Testing 16 moments of five fermion modes

The c are fermion operators, and n = c†c. Does any state have these means?
  (a) ⟨n₁⟩ = 0.1, ⟨n₂⟩ = 0.65, ⟨n₃⟩ = 0.5, ⟨n₁n₄⟩ = 0, ⟨n₂n₄⟩ = 0.45, ⟨n₃n₄⟩ = 0.2, ⟨n₃n₅⟩ = 0.05, ⟨c†₁c₂⟩ = 0.1, ⟨c†₁c₃⟩ = 0.05, ⟨c†₂c₃⟩ = −0.3, ⟨n₃c†₄c₅⟩ = −0.1, ⟨n₄c†₁c₂⟩ = 0, ⟨n₄c†₁c₃⟩ = 0, ⟨n₄c†₂c₃⟩ = −0.3, ⟨c†₁c†₅c₄c₃⟩ = −0.1, ⟨c†₂c†₅c₄c₃⟩ = 0
  (b) ⟨n₁⟩ = 0.76, ⟨n₂⟩ = 0.28, ⟨n₃⟩ = 0.84, ⟨n₁n₄⟩ = 0.08, ⟨n₂n₄⟩ = 0.24, ⟨n₃n₄⟩ = 0.2, ⟨n₃n₅⟩ = 0.68, ⟨c†₁c₂⟩ = −0.14, ⟨c†₁c₃⟩ = 0.04, ⟨c†₂c₃⟩ = −0.12, ⟨n₃c†₄c₅⟩ = −0.2, ⟨n₄c†₁c₂⟩ = −0.14, ⟨n₄c†₁c₃⟩ = 0.04, ⟨n₄c†₂c₃⟩ = 0.04, ⟨c†₁c†₅c₄c₃⟩ = −0.08, ⟨c†₂c†₅c₄c₃⟩ = 0
  (c) ⟨n₁⟩ = 0.58, ⟨n₂⟩ = 0.7, ⟨n₃⟩ = 0.84, ⟨n₁n₄⟩ = 0.18, ⟨n₂n₄⟩ = 0.5, ⟨n₃n₄⟩ = 0.5, ⟨n₃n₅⟩ = 0.34, ⟨c†₁c₂⟩ = 0.16, ⟨c†₁c₃⟩ = 0.04, ⟨c†₂c₃⟩ = 0.16, ⟨n₃c†₄c₅⟩ = 0.36, ⟨n₄c†₁c₂⟩ = 0.24, ⟨n₄c†₁c₃⟩ = 0, ⟨n₄c†₂c₃⟩ = 0, ⟨c†₁c†₅c₄c₃⟩ = −0.16, ⟨c†₂c†₅c₄c₃⟩ = 0.12
  (d) ⟨n₁⟩ = 0.66, ⟨n₂⟩ = 0.42, ⟨n₃⟩ = 0.56, ⟨n₁n₄⟩ = 0, ⟨n₂n₄⟩ = 0, ⟨n₃n₄⟩ = 0.08, ⟨n₃n₅⟩ = 0.08, ⟨c†₁c₂⟩ = −0.14, ⟨c†₁c₃⟩ = 0.2, ⟨c†₂c₃⟩ = 0.36, ⟨n₃c†₄c₅⟩ = −0.08, ⟨n₄c†₁c₂⟩ = 0, ⟨n₄c†₁c₃⟩ = 0, ⟨n₄c†₂c₃⟩ = 0, ⟨c†₁c†₅c₄c₃⟩ = −0.04, ⟨c†₂c†₅c₄c₃⟩ = −0.04

(a) For A = x₁·c†₄c₁ + x₂·c†₄c₂ + x₃·c†₄c₃ + x₄·c†₅c₃ with real x, every state has ⟨A†A⟩ = xᵀMx ≥ 0 (the G condition). Here Mᵢⱼ is the real part of ⟨Oᵢ†Oⱼ⟩, for the operators O in A. The given means are real, so the adjoint of each operator has the same mean:
  M₁₁ = ⟨n₁⟩ − ⟨n₁n₄⟩; M₁₂ = ⟨c†₁c₂⟩ − ⟨n₄c†₁c₂⟩; M₁₃ = ⟨c†₁c₃⟩ − ⟨n₄c†₁c₃⟩; M₁₄ = −⟨c†₁c†₅c₄c₃⟩
  M₂₂ = ⟨n₂⟩ − ⟨n₂n₄⟩; M₂₃ = ⟨c†₂c₃⟩ − ⟨n₄c†₂c₃⟩; M₂₄ = −⟨c†₂c†₅c₄c₃⟩
  M₃₃ = ⟨n₃⟩ − ⟨n₃n₄⟩; M₃₄ = −⟨n₃c†₄c₅⟩
  M₄₄ = ⟨n₃⟩ − ⟨n₃n₅⟩
With the given numbers, M = [[0.1, 0.1, 0.05, 0.1], [0.1, 0.2, 0, 0], [0.05, 0, 0.3, 0.1], [0.1, 0, 0.1, 0.45]]. No principal 2 × 2 minor is negative. Completing squares,
  20xᵀMx = (x₁ + 2x₂)² + (x₁ + x₃ + 2x₄)² + 5x₃² + 5x₄².

No square has a negative coefficient, which proves nothing by itself. But the means are those of −|10100⟩ + |10001⟩ − 2|01100⟩ + 3|01010⟩ − 2|00110⟩ + |00101⟩ (created in the order of the modes), of squared norm 20.

(b) With the given numbers, M = [[0.68, 0, 0, 0.08], [0, 0.04, −0.16, 0], [0, −0.16, 0.64, 0.2], [0.08, 0, 0.2, 0.16]]. Completing squares,
  25xᵀMx = (x₂ − 4x₃)² + (1/17)(17x₁ + 2x₄)² + (1/1088)(85x₃ + 64x₄)² − (425/64)x₃².

The squared forms are independent, so a negative coefficient makes xᵀMx negative for some x, and no state has these means. For example, A = 2c†₄c₂ + c†₄c₃ − c†₅c₃ demands 4⟨n₂⟩ + 2⟨n₃⟩ + 4⟨c†₂c₃⟩ − 4⟨n₂n₄⟩ − ⟨n₃n₄⟩ − ⟨n₃n₅⟩ + 2⟨n₃c†₄c₅⟩ − 4⟨n₄c†₂c₃⟩ + 4⟨c†₂c†₅c₄c₃⟩ ≥ 0, but 4·0.28 + 2·0.84 + 4·(−0.12) − 4·0.24 − 0.2 − 0.68 + 2·(−0.2) − 4·0.04 = −0.08.

(c) With the given numbers, M = [[0.4, −0.08, 0.04, 0.16], [−0.08, 0.2, 0.16, −0.12], [0.04, 0.16, 0.34, −0.36], [0.16, −0.12, −0.36, 0.5]]. Completing squares,
  50xᵀMx = (2/5)(−2x₁ + 5x₂ + 4x₃ − 3x₄)² + (1/115)(46x₁ + 13x₃ + 14x₄)² + (10/483)(21x₃ − 34x₄)² − (89/21)x₄².

No state has these means: A = c†₄c₁ + c†₄c₂ − 2c†₄c₃ − c†₅c₃ demands ⟨n₁⟩ + ⟨n₂⟩ + 5⟨n₃⟩ + 2⟨c†₁c₂⟩ − 4⟨c†₁c₃⟩ − 4⟨c†₂c₃⟩ − ⟨n₁n₄⟩ − ⟨n₂n₄⟩ − 4⟨n₃n₄⟩ − ⟨n₃n₅⟩ − 4⟨n₃c†₄c₅⟩ − 2⟨n₄c†₁c₂⟩ + 4⟨n₄c†₁c₃⟩ + 4⟨n₄c†₂c₃⟩ + 2⟨c†₁c†₅c₄c₃⟩ + 2⟨c†₂c†₅c₄c₃⟩ ≥ 0, but 0.58 + 0.7 + 5·0.84 + 2·0.16 − 4·0.04 − 4·0.16 − 0.18 − 0.5 − 4·0.5 − 0.34 − 4·0.36 − 2·0.24 + 2·(−0.16) + 2·0.12 = −0.02.

(d) With the given numbers, M = [[0.66, −0.14, 0.2, 0.04], [−0.14, 0.42, 0.36, 0.04], [0.2, 0.36, 0.48, 0.08], [0.04, 0.04, 0.08, 0.48]]. Completing squares,
  50xᵀMx = (1/6)(5x₁ + 9x₂ + 12x₃ + 2x₄)² + (1/30)(−29x₁ + 15x₂ − 2x₄)² + (4/5)(x₁ − 2x₄)² + 20x₄².

The means pass, and are those of 4|11000⟩ + 4|10100⟩ + |10001⟩ − 2|01100⟩ + |01001⟩ − 2|00110⟩ + 2|00101⟩ + 2|00011⟩, of squared norm 50.